Lower bounds from spin-reflection positivity for a complete bipartite graph of 2 and 4 sites in the attractive Hubbard model

The six sites have one orbital each, and the eight bonds are 2–3, 1–3, 1–4, 1–5, 1–6, 2–4, 2–5 and 2–6. The Hamiltonian is H = −t Σ hᵢⱼ + U Σ nᵢ↑nᵢ↓, where hᵢⱼ = Σσ (c†ᵢσ cⱼσ + h.c.) hops along a bond. Here t = 1 and U = −3, so energies are in units of t.

E(N) is the lowest energy of this finite lattice model with N electrons. We certify E(6) and its even neighbours.

Bounds are rounded outwards (lower ones down, upper ones up), unless marked ≈. Differences and percentages come from the printed numbers.

Every multiplet of 6 electrons has a state with three of each spin. Its amplitudes form a 20×20 matrix W, indexed by the up and down occupations a and b. H acts as L(W) = TW + WT + D∘W, where T is the one-body operator for three spinless fermions, ∘ multiplies entries and D(a, b) = −3a·b. So D is minus a Gram matrix.

Replacing a Hermitian W by |W| can't raise that term and changes no other, so some lowest state has W₀ ⪰ 0 (Lieb). If W ≻ 0 and L(W) ⪰ eW, then E(6) tr(W₀W) = tr(W₀L(W)) ≥ e tr(W₀W). This matrix form of Barta's bound needs only 20×20 factorizations for 400 amplitudes. The one-electron levels are ±2.828 and 0 (four times). W = 1 has L(W) = 2T − 9, so the lowest three give e ≈ 2×(−2.828) − 9 = −14.656. The best determinant found gives −12.20361 and a converged Lanczos vector −12.74862. Errors below are measured from the latter, as shares of the correlation energy between the two, 0.54501.

The matrix exp(−βT) is a number-projected BCS state, and multiplying its entries by exp(−gD), a Gutzwiller factor, keeps it positive. With tr W² = 1 and δ = 10⁻⁷ added to the diagonal, the largest e and the Rayleigh quotient bracket E(6) (a dash is below −100):

β | g = 0 | g = 0.05 | g = 0.1 | g = 0.2 | g = 0.3
0.3 | [−13.17, −12.41] | [−13.28, −12.20] | [−13.41, −11.96] | [−13.66, −11.4] | [−13.9, −10.9]
0.5 | [−18.5, −12.697] | [−13.06, −12.678] | [−13.04, −12.56] | [−13.33, −12.14] | [−13.60, −11.5]
0.7 | [−45, −12.60] | [−16.4, −12.719] | [−12.88, −12.721] | [−13.16, −12.44] | [−13.46, −11.94]
1.5 | [–, −12.27] | [−24, −12.55] | [−16.5, −12.705] | [−12.97, −12.658] | [−13.32, −12.27]
3 | [–, −12.22] | [−28, −12.51] | [−17.6, −12.688] | [−12.95, −12.670] | [−13.31, −12.30]
10 | [–, −12.21] | [−28, −12.51] | [−17.6, −12.688] | [−12.95, −12.671] | [−13.31, −12.30]

The best lower bound here, at β = 0.7 and g = 0.1, errs by 24%, and the best upper bound, at the same point, by 5.1%. Lanczos vectors grown from W = 1 needn't be positive, so δ is tuned for their lower bounds.

steps | least eigenvalue of W | δ | E(6) ≥ | error | E(6) ≤ | error
4 | 0.03 | 0.03 | −12.89 | 26% | −12.7444 | 0.77%

After 5 Lanczos steps, W's eigenvalues begin 0.395, 0.395, 0.395, 0.395 and 0.395. With δ = 10⁻⁷ it proves −12.74863 ≤ E(6) ≤ −12.74862, in <0.01 s. Other sectors go the same way.

N | size of W | free electrons | E(N) ≥ | E(N) ≤ | E(N) − E(N − 2)
2 | 6 | −5.656 | −6.5023 | −6.5022 | –
4 | 15 | −5.656 | −9.7487 | −9.7486 | [−3.2465, −3.2463]
6 | 20 | −5.656 | −12.7487 | −12.7486 | [−3.0001, −2.9999]
8 | 15 | −5.656 | −15.7487 | −15.7486 | [−3.0001, −2.9999]
10 | 6 | −5.656 | −18.5023 | −18.5022 | [−2.7537, −2.7535]

So at N = 6 the next pair costs −0.0002 to 0.0002 more than the last, against 0.000 for free electrons.